Classical spins with Kitaev, compass and single-ion terms on the checkerboard lattice, with J₁, K₁, J₂, K₂ and A

The infinite checkerboard lattice consists of the integer points (x, y) with x + y odd, with metric R² = x² + y². Only symmetries that also keep the grid of points with x and y both even count. Each site has a classical unit vector S in three dimensions, and each pair of class 1 has the energy J₁ S·S′ + K₁ S_γS′_γ and each pair of class 2 has the energy J₂ S·S′ + K₂(n·S)(n·S′). For the separation (x, y) from S to S′, n is the shortest integer vector along (x, y, 0), and γ is the axis on which n vanishes. Each site adds A S_z².

class | R² | example | pairs per site
1 | 2 | (1,0) to (0,1) | 2
2 | 4 | (−1,0) to (1,0) | 1

Bound the ground-state energy per site, E₀, for (J₁, K₁, J₂, K₂, A) = (4, −2, −3, 2, −1), (−2, 4, 2, 3, 3), (−3, 2, 1, −1, −1) and (2, −3, 3, −3, 1).

Decimal bounds are rounded outwards (lower ones down, upper ones up). Gaps come from the printed bounds.

The Luttinger–Tisza method relaxes |S| = 1 on every site to ⟨|S|²⟩ = 1 on average. The energy is then a quadratic form in Fourier modes, so E₀ ≥ min λ(k), where λ is the lowest eigenvalue of Λ = ½ Σ M e^(ik·r), summed over the separations r from one sublattice to another, with M the matrix of a bond S·MS′ (and twice the single-ion matrix at r = 0). Here k·r = ux + vy, and the sublattices are those of (0,1) and (1,0). The nonzero upper entries are
Λ(1x,1x) = J₂ cos 2v
Λ(1x,2x) = Λ(1y,2y) = 2J₁ cos u cos v
Λ(1y,1y) = J₂ cos 2v + K₂ cos 2v
Λ(1z,1z) = J₂ cos 2v + A
Λ(1z,2z) = 2J₁ cos u cos v + 2K₁ cos u cos v
Λ(2x,2x) = J₂ cos 2u + K₂ cos 2u
Λ(2y,2y) = J₂ cos 2u
Λ(2z,2z) = J₂ cos 2u + A

Symmetric points of the zone, with some exact eigenvalues, are:
k₁ = (0°, 0°): J₂ + A − 2J₁ − 2K₁, 2J₁ + 2K₁ + J₂ + A, and four more
k₂ = (90°, 0°): −J₂ − K₂, −J₂, A − J₂, J₂, J₂ + K₂, J₂ + A
k₃ = (90°, 90°): −J₂ − K₂ (×2), −J₂ (×2), A − J₂ (×2)

For (4, −2, −3, 2, −1), the largest singular value of M is 4 in class 1 and 3 in class 2, and the single-ion term is at least −1, so term by term E₀ ≥ −2·4 − 3 − 1 = −12.
In floating point, λ = −10.0623, −4, 1 at the symmetric points. The least found is −10.0623, at k₁. A grid of N steps along each reciprocal period misses at most B(2π/N)²/8, where B sums bounds on Λ's second derivatives in those phases. With B = 10, the grids N = 8, 64, 8192 (refined only where needed, in interval arithmetic) each have the least λ = −10.06226, and so prove E₀ ≥ −10.84, −10.075, −10.0623, in 0.1 s.
Coplanar spins with periods (2,0), (0,2), pointing along [−1324,−1499,0] at (1,0); [1499,1324,0] at (0,1), have energies per site, coupling by coupling, of (−7.9387, 0, −3, 0.8765, 0) and E ≤ −10.0622. So −10.0623 ≤ E₀ ≤ −10.0622. Relative to the size of the upper bound, the gaps were 19% (terms) and 0.00099% (Luttinger–Tisza, all from the grid and rounding).

For (−2, 4, 2, 3, 3), the largest singular value of M is 2 in class 1 and 5 in class 2, and the single-ion term is at least 0, so term by term E₀ ≥ −2·2 − 5 = −9.
Here λ = −0.7720, −5, −5 at the symmetric points. The least found is −5, at k₂ and k₃. With B = 12, the grids N = 8, 64, 8192 each have the least λ = −5, and so prove E₀ ≥ −5.93, −5.015, −5.0001, in 6 s.
Coplanar spins with periods (2,2), (2,−2), pointing along [−1,0,0] at (1,0); [0,−1,0] at (0,1); [1,0,0] at (3,0); [0,1,0] at (2,1), have energies (0, 0, −2, −3, 0) and E = −5. So −5.0001 ≤ E₀ ≤ −5. The gaps were 80% (terms) and 0.0020% (Luttinger–Tisza, all from the grid and rounding).

For (−3, 2, 1, −1, −1), the largest singular value of M is 3 in class 1 and 1 in class 2, and the single-ion term is at least −1, so term by term E₀ ≥ −2·3 − 1 − 1 = −8.
Here λ = −5.5208, −2, −2 at the symmetric points. The least found is −5.5208, at k₁. With B = 5, the grids N = 8, 64, 8192 each have the least λ = −5.520797, and so prove E₀ ≥ −5.91, −5.5269, −5.5208.
Coplanar spins with periods (2,0), (0,2), pointing along [736,−677,0] at (1,0); [677,−736,0] at (0,1), have energies (−5.97911, 0, 1, −0.54168, 0) and E ≤ −5.5207. So −5.5208 ≤ E₀ ≤ −5.5207. The gaps were 45% (terms) and 0.0018% (Luttinger–Tisza, all from the grid and rounding).

For (2, −3, 3, −3, 1), the largest singular value of M is 2 in class 1 and 3 in class 2, and the single-ion term is at least 0, so term by term E₀ ≥ −2·2 − 3 = −7.
Here λ = −2.7720, −3, −3 at the symmetric points. The least found is −3, at k₂ and k₃. With B = 8, the grids N = 8, 64, 8192 each have the least λ = −3, and so prove E₀ ≥ −3.62, −3.0097, −3.0001, in 8 s.
Coplanar spins with periods (2,2), (2,−2), pointing along [0,1,0] at (1,0); [−1,0,0] at (0,1); [0,−1,0] at (3,0); [1,0,0] at (2,1), have energies (0, 0, −3, 0, 0) and E = −3. So −3.0001 ≤ E₀ ≤ −3. The gaps were 133% (terms) and 0.0033% (Luttinger–Tisza, all from the grid and rounding).